Twelve impenetrable particles of unequal masses

Point particles of masses 3, 1, 3, 1, 4, 1, 4, 3, 1, 1, 3 and 3 keep that order in a hard box of length 1. H = −Σ(1/mᵢ)∂ᵢ², and ψ vanishes at every contact, so this is a billiard in a 12-simplex. Bound its ground energy E, in units of π².

Bounds are rounded outwards (lower ones down, upper ones up). Percentages come from the printed bounds.

Equal masses m are free fermions with E = 650/m, and adding mass lowers E, so 325/2 ≤ E ≤ 650.

Let s₀, …, s₁₂ be the gaps. Their product φ is positive, and its local energy Hφ/φ, whose minimum is a lower bound (Barta), is 2/(3s₀s₁) + 2/(s₁s₂) + 2/(3s₂s₃) + 2/(s₃s₄) + 1/(2s₄s₅) + 2/(s₅s₆) + 1/(2s₆s₇) + 2/(3s₇s₈) + 2/(s₈s₉) + 2/(s₉s₁₀) + 2/(3s₁₀s₁₁) + 2/(3s₁₁s₁₂). Apply AM–GM with the weights (5, 7, 3, 8, 2, 8, 3, 4, 6, 7, 3, 6)/62. The resulting monomial is least at s = (5, 12, 10, 11, 10, 10, 11, 7, 10, 13, 10, 9, 6)/124, so π²E ≥ 8×62³/(5⁵·6¹²·7²¹·8¹⁸·9¹⁵·10⁵⁰·11²²·12¹⁹·13¹³·15⁵·18⁶)^(1/62), or E ≥ 220.3.

Dropping the kinetic energy of every (k + 1)-th particle turns it into a wall that may stand anywhere. A block between walls costs e/length², and by Hölder the blocks together cost at least (Σ∛e)³. Unequal blocks are triangles and tetrahedra, certified by finite elements. Their e and all cube roots are rounded down.

k | frozen particles | blocks' masses and e | cost
1 | 1, 3, 5, 7, 9, 11 | (1) 1; (1) 1; (1) 1; (3) 1/3; (1) 1; (3) 1/3 | (1 + 1 + 1 + 0.693 + 1 + 0.693)³ ≥ 156.2
1 | 2, 4, 6, 8, 10, 12 | (3) 1/3; (3) 1/3; (4) 1/4; (4) 1/4; (1) 1; (3) 1/3 | (0.693 + 0.693 + 0.629 + 0.629 + 1 + 0.693)³ ≥ 81.57
2 | 1, 4, 7, 10 | (1, 3) 3.111; (4, 1) 2.812; (3, 1) 3.111; (3, 3) 5/3 | (1.459 + 1.411 + 1.459 + 1.185)³ ≥ 167.6
2 | 2, 5, 8, 11 | (3) 1/3; (3, 1) 3.111; (1, 4) 2.812; (1, 1) 5; (3) 1/3 | (0.693 + 1.459 + 1.411 + 1.709 + 0.693)³ ≥ 212.2
2 | 3, 6, 9, 12 | (3, 1) 3.111; (1, 4) 2.812; (4, 3) 1.450; (1, 3) 3.111 | (1.459 + 1.411 + 1.131 + 1.459)³ ≥ 162.7
3 | 1, 5, 9 | (1, 3, 1) 10.83; (1, 4, 3) 6.896; (1, 3, 3) 7.330 | (2.212 + 1.903 + 1.942)³ ≥ 222.2
3 | 2, 6, 10 | (3) 1/3; (3, 1, 4) 6.515; (4, 3, 1) 6.752; (3, 3) 5/3 | (0.693 + 1.867 + 1.890 + 1.185)³ ≥ 178.9
3 | 3, 7, 11 | (3, 1) 3.111; (1, 4, 1) 10.34; (3, 1, 1) 10.12; (3) 1/3 | (1.459 + 2.178 + 2.163 + 0.693)³ ≥ 273.7
3 | 4, 8, 12 | (3, 1, 3) 7.028; (4, 1, 4) 6.027; (1, 1, 3) 10.12 | (1.915 + 1.819 + 2.163)³ ≥ 205.0

Each particle moves in k of its k + 1 rows, so E ≥ 156.2 + 81.57 ≥ 237.7, E ≥ (167.6 + 212.2 + 162.7)/2 ≥ 271.2 and E ≥ (222.2 + 178.9 + 273.7 + 205.0)/3 ≥ 293.2. From above, try Πsᵃ, with a power a for each gap.

gap | adjacent Σ1/m | a | Σ(1/m)/(2a − 1) | mean s
s₀ | 1/3 | 1 | 1/3 | 3/49.5 = 0.061
s₁ | 1/3 + 1 = 4/3 | 3/2 | 2/3 | 4/49.5 = 0.081
s₂ | 1 + 1/3 = 4/3 | 3/2 | 2/3 | 4/49.5 = 0.081
s₃ | 1/3 + 1 = 4/3 | 3/2 | 2/3 | 4/49.5 = 0.081
s₄ | 1 + 1/4 = 5/4 | 3/2 | 5/8 | 4/49.5 = 0.081
s₅ | 1/4 + 1 = 5/4 | 3/2 | 5/8 | 4/49.5 = 0.081
s₆ | 1 + 1/4 = 5/4 | 3/2 | 5/8 | 4/49.5 = 0.081
s₇ | 1/4 + 1/3 = 7/12 | 5/4 | 7/18 | 3.5/49.5 = 0.071
s₈ | 1/3 + 1 = 4/3 | 3/2 | 2/3 | 4/49.5 = 0.081
s₉ | 1 + 1 = 2 | 7/4 | 4/5 | 4.5/49.5 = 0.091
s₁₀ | 1 + 1/3 = 4/3 | 3/2 | 2/3 | 4/49.5 = 0.081
s₁₁ | 1/3 + 1/3 = 2/3 | 5/4 | 4/9 | 3.5/49.5 = 0.071
s₁₂ | 1/3 | 1 | 1/3 | 3/49.5 = 0.061

With Σ(2a + 1) = 49.5 and the fourth column's sum, Dirichlet's integral gives π²E ≤ 48.5×47.5×(901/120)/4. A polynomial factor improves on it:

degree | terms | E ≤ | excess over 293.2 | time
0 | 1 | 438.2 | 49% | 9 ms
1 | 13 | 433.1 | 48% | 10 ms
2 | 91 | 399.0 | 36% | 30 ms
3 | 455 | 389.4 | 33% | 0.6 s

So 293.2 ≤ E ≤ 389.4, where the lower bound is that of k = 3. The last trial state has the mean gaps (0.055, 0.083, 0.083, 0.083, 0.082, 0.082, 0.081, 0.065, 0.084, 0.096, 0.084, 0.067, 0.055).